Bose–Hubbard model on the face-centred cubic lattice at filling 1

Each site of the infinite face-centred cubic lattice holds any number of bosons, n = b†b. A site has 12 neighbours.
H = −Σ_⟨ij⟩ K_ij + Σ u_i, with K_ij = b_i†b_j + h.c. and u = 50n(n − 1).
Bound e, the lowest energy per site at mean density ⟨n⟩ = 1.

Bounds and percentage ranges are rounded outwards (lower ends down, upper ends up), and the tail's coefficients down. Gaps and other percentages come from the printed numbers.

Anderson's bound writes H as a sum of overlapping cluster Hamiltonians h, each at least its lowest level. A chemical potential handles the density: replacing u by v = u − 7n shifts e by −7. Each h conserves N = Σ n, so small N can be diagonalized (levels at or near the minimum are rounded down, to certified floors). For the tail of large N, h is bounded by a sum of one-site floors, since ±K_ij ≤ n_i + n_j.
A bond has h = −K₁₂ + (1/12)(v₁ + v₂). On |1, 1⟩, |2, 0⟩ (symmetrized) it is [−7/6, −2; −2, 43/6]. For N = 0…2 the lowest levels are 0, −1.583, −1.6219. For whole n the floor is (25/6)n² − 5.75n ≥ 8n − 65/6 on each end, so h ≥ 8N − 65/3, which is at least 2.3333 from N = 3 on. So e ≥ 7 + 6 × (−1.6219) ≥ −2.732.

For the star of bonds around a site, let h be 0.79u − 36.81n at the centre, plus the mean of 0.21u − 8.29n − 6K over its 12 neighbours. For N = 0…16 the lowest levels are 0, −36.893, −37.804, −38.683, −39.531, −40.345, −41.126, −41.872, −42.581, −43.251, −43.88, −44.463, −44.995, −45.4678, −44.867, −44.182, −43.423, and none is below −42.593 from there to N = 27. For whole n the floor is 39.5n² − 82.31n ≥ 2n − 44.81 on the centre and 0.875n² − 2.0659n ≥ 2n − 4.6318 on each of 12 tips, so h ≥ 2N − 100.4, which is at least −44.4 from N = 28 on. The stars add up to H with u replaced by u − 45.1n, so e ≥ 45.1 − 45.4678 ≥ −0.368.

Trial states bound e from above. The best Gutzwiller product of one-site states that was found has n = 1. On-site energy 0 and hopping 0 give e ≤ 0.000. Products of clusters of 2 sites, holding 1/12 of the bonds, give −0.019. Those of 3 sites, holding 1/6 of the bonds, give −0.041. Those of 4 sites, holding 1/4 of the bonds, give −0.063. A pair gas starts from n = 1 everywhere, with energy 0. Exciting a bond to (|2, 0⟩ + |0, 2⟩)/√2 costs Δ = 100, with matrix element τ = 2. Let ψ be the square root of a distribution that excites disjoint bonds with weight y² each, y = 0.02. As ψ ≥ 0 and no off-diagonal element of H is positive, other hops can be dropped, and a bond that is excited with probability w adds at most w(Δ − 2τ/y). The monomer–dimer recursion gives w ≥ 0.0003963. With 6 bonds per site that adds at most −0.237, so e ≤ −0.237.

In the table, a cluster's bonds first have equal weights within a class, each with its share of its ends. Then each u, n and bond gets its own weight. The chemical potential is optimized for every entry. Sectors up to the listed N are certified one by one, on symmetric states, which hold the lowest level by Perron–Frobenius. A 4-clique is four mutually bonded sites, and also counts as two triangles on one bond. Gaps from the reweighted bounds to −0.237 are relative to T = 0.476, the size of the retained hopping energy in the pair gas.
clusters | sites | N ≤ | states in the largest sector | e ≥ (equal) | e ≥ (reweighted) | gap | seconds
bonds | 2 | 24 | 13 | −2.731 | −2.731 | 524% | 0.08
triangles | 3 | 6 | 7 | −1.669 | −1.669 | 301% | 0.04
4-cliques | 4 | 8 | 15 | −1.218 | −1.218 | 206% | 0.05
two triangles on one bond | 4, 4, 4 | 8 | 55 | −1.276 | −1.218 | 206% | 0.3
stars | 13 | 27 | 12972 | −0.493 | −0.368 | 28% | 10

Once averaged over the lattice's symmetries, a state has the same ⟨n⟩, ⟨u⟩ and ⟨K⟩ throughout each class, and reweighting exploits that. The optimum of the equally weighted stars has these uncertified averages:
part | averages | its best share of the class's u or K
α: 1 site of degree 12 | ⟨n⟩ = 1.00, ⟨u⟩ = 1.00 | 0.79
β: 12 sites of degree 1 | ⟨n⟩ = 1.00, ⟨u⟩ = 0.22 | 0.21
12 bonds α–β | ⟨K⟩ = 0.18 | 1.00
After reweighting, ⟨u⟩ = 0.57 on sites and ⟨K⟩ = 0.16 on bonds. Leaving the weights of n or of u unoptimized gives −0.414 or −0.493. With all weights free, also making equivalent sites agree on every P(n) up to n = 4 adds nothing visible. At the reweighted optimum (−0.368) the 13-site cluster has N = 13. Thus −0.368 ≤ e ≤ −0.237, and the Gutzwiller bound is too high by 49% to 78% of T.

With the hopping scaled by s, using reweighted 4-cliques:
s | e ≥ | Gutzwiller e ≤ | its largest |⟨b⟩|
1/4 | −0.064 | 0.000 | 0
1/2 | −0.271 | 0.000 | 0
3/4 | −0.647 | 0.000 | 0
5/4 | −2.004 | 0.000 | 0
3/2 | −3.019 | −0.032 | 0.28
2 | −5.731 | −1.637 | 0.64
As e is concave in s, the true hopping energy at s = 1 is at least (−5.731 + 0.237)/1 = −5.494 and at most (−0.237 + 0.064)/0.75 < −0.230.